Three proposed lower bounds for 10 electrons (7 up, 3 down) in a 2D trap

In the 2D continuum and in oscillator units, 10 electrons (7 up, 3 down) have H = Σ (pᵢ² + rᵢ²)/2 + Σ 3/(4rᵢⱼ), with 45 pairs. E is the lowest energy.
Test these claims.
(a) Use 1/r ≥ 3/(2·2.6) − r²/(2·2.6³). An antisymmetric state of 10 fermions needs 20 quanta, so E ≥ 1 + 29·√(1 − 7.5/2.6³) + 50.625/2.6.
(b) The oscillator shells give at least 23, and by convexity the classical potential energy is at least 50.625/7.5^(1/3), so E ≥ 23 + 50.625/7.5^(1/3).
(c) Use 1/r ≥ 3/(2·2.6) − r²/(2·2.6³). Each electron's 9 partners reduce its spring constant by 6.75/2.6³, and the terms rᵢ·rⱼ average to zero, so E ≥ 23·√(1 − 6.75/2.6³) + 50.625/2.6.

Final and intermediate bounds are rounded outwards (lower ones down, upper ones up) unless marked otherwise, with their coefficients rounded in the safe direction. The gap comes from the printed bounds.

1. A determinant. Fill the unit oscillator's orbitals, labelled by right and left circular quanta: (0,0) (1,0) (0,1) (2,0) (1,1) (0,2) (3,0) for spin up; (0,0) (1,0) (0,1) for spin down. The pair distribution follows from the form factors ⟨a|e^(ik·r)|b⟩, quoted without e^(−x/2), where x = k²/2. Each mode contributes the Laguerre polynomial Lₙ(y) on the diagonal, and the squared modulus (m!/n!)y^(n−m)[Lₘ^(n−m)(y)]² between m < n quanta, with y = x/2.
The diagonal form factors sum to 10 − 13x/2 + 7x²/8 − x³/48, whose square is 100 − 130x + 239x²/4 − 283x³/24 + 199x⁴/192 − 7x⁵/192 + x⁶/2304.
Exchange removes the sum of all squared moduli, 7 + 19x²/4 − x³ + 47x⁴/192 + x⁵/192 + x⁶/2304 (spin up) and 3 + x² (spin down).
Halving the rest, Σ⟨e^(ik·rᵢⱼ)⟩ = (45 − 65x + 27x² − 259x³/48 + 19x⁴/48 − x⁵/48)e^(−x). By Fourier transformation, xʲe^(−x) adds to ⟨rˢ⟩ the Gaussian's value times (−s/2)(1 − s/2)…(j − 1 − s/2).
In Σ⟨1/rᵢⱼ⟩ the powers of x count as 1, 1/2, 3/4, 15/8, … times √(π/2), which gives (45 − 65/2 + 81/4 − 1295/128 + 665/256 − 315/512)·√(π/2) ≤ 30.851.
No particle can lose a quantum, so the centre of mass is in its ground state, and the relative motion has the oscillator energy 13 + 9 = 22, half of it kinetic.

2. The upper bound. Stretching only the relative coordinates by t gives ⟨H⟩ ≤ 1 + 11/t² + 11t² + 23.139/t. At t = 1.23, E ≤ 43.73.

3. A bound that holds. 1/r is convex in r², so 1/r ≥ 3/(2d) − r²/(2d³) for any d > 0, which leaves a solvable oscillator. The sum of rᵢⱼ² is the particle number times the sum of squared distances from the centre of mass, so only the relative modes soften, to a frequency Ω. Here Ω² = 1 − 7.5/d³ and the constant is 50.625/d. Filling shells, the relative modes give at least 22Ω. At and near the optimized d:
d = 2.3: Ω = √(1 − 7.5/2.3³) ≥ 0.6193 and E ≥ 1 + 22·0.6193 + 50.625/2.3 ≥ 36.63
d = 2.6: Ω = √(1 − 7.5/2.6³) ≥ 0.7571 and E ≥ 1 + 22·0.7571 + 50.625/2.6 ≥ 37.12
d = 3.2: Ω = √(1 − 7.5/3.2³) ≥ 0.8781 and E ≥ 1 + 22·0.8781 + 50.625/3.2 ≥ 36.13

4. The claims.
(a) comes to about 42.43, which the bounds here don't decide. The argument fails. The spatial function is antisymmetric only within the 7 up and the 3 down, which needs 13 quanta.
(b) comes to 48.86 (rounded down), and is false: the trial state lies at least 5.13 below it. Both numbers use the whole trap.
(c) comes to about 37.52, which the bounds here don't decide. The argument fails. Σ rᵢ·rⱼ over pairs can be as low as −Σ rᵢ²/2, which replaces 9 by 10 for the relative modes.

Result: 37.12 ≤ E ≤ 43.73. The gap is 31.9% of the trial energy's rise above the free level, 43.73 − 23 = 20.73.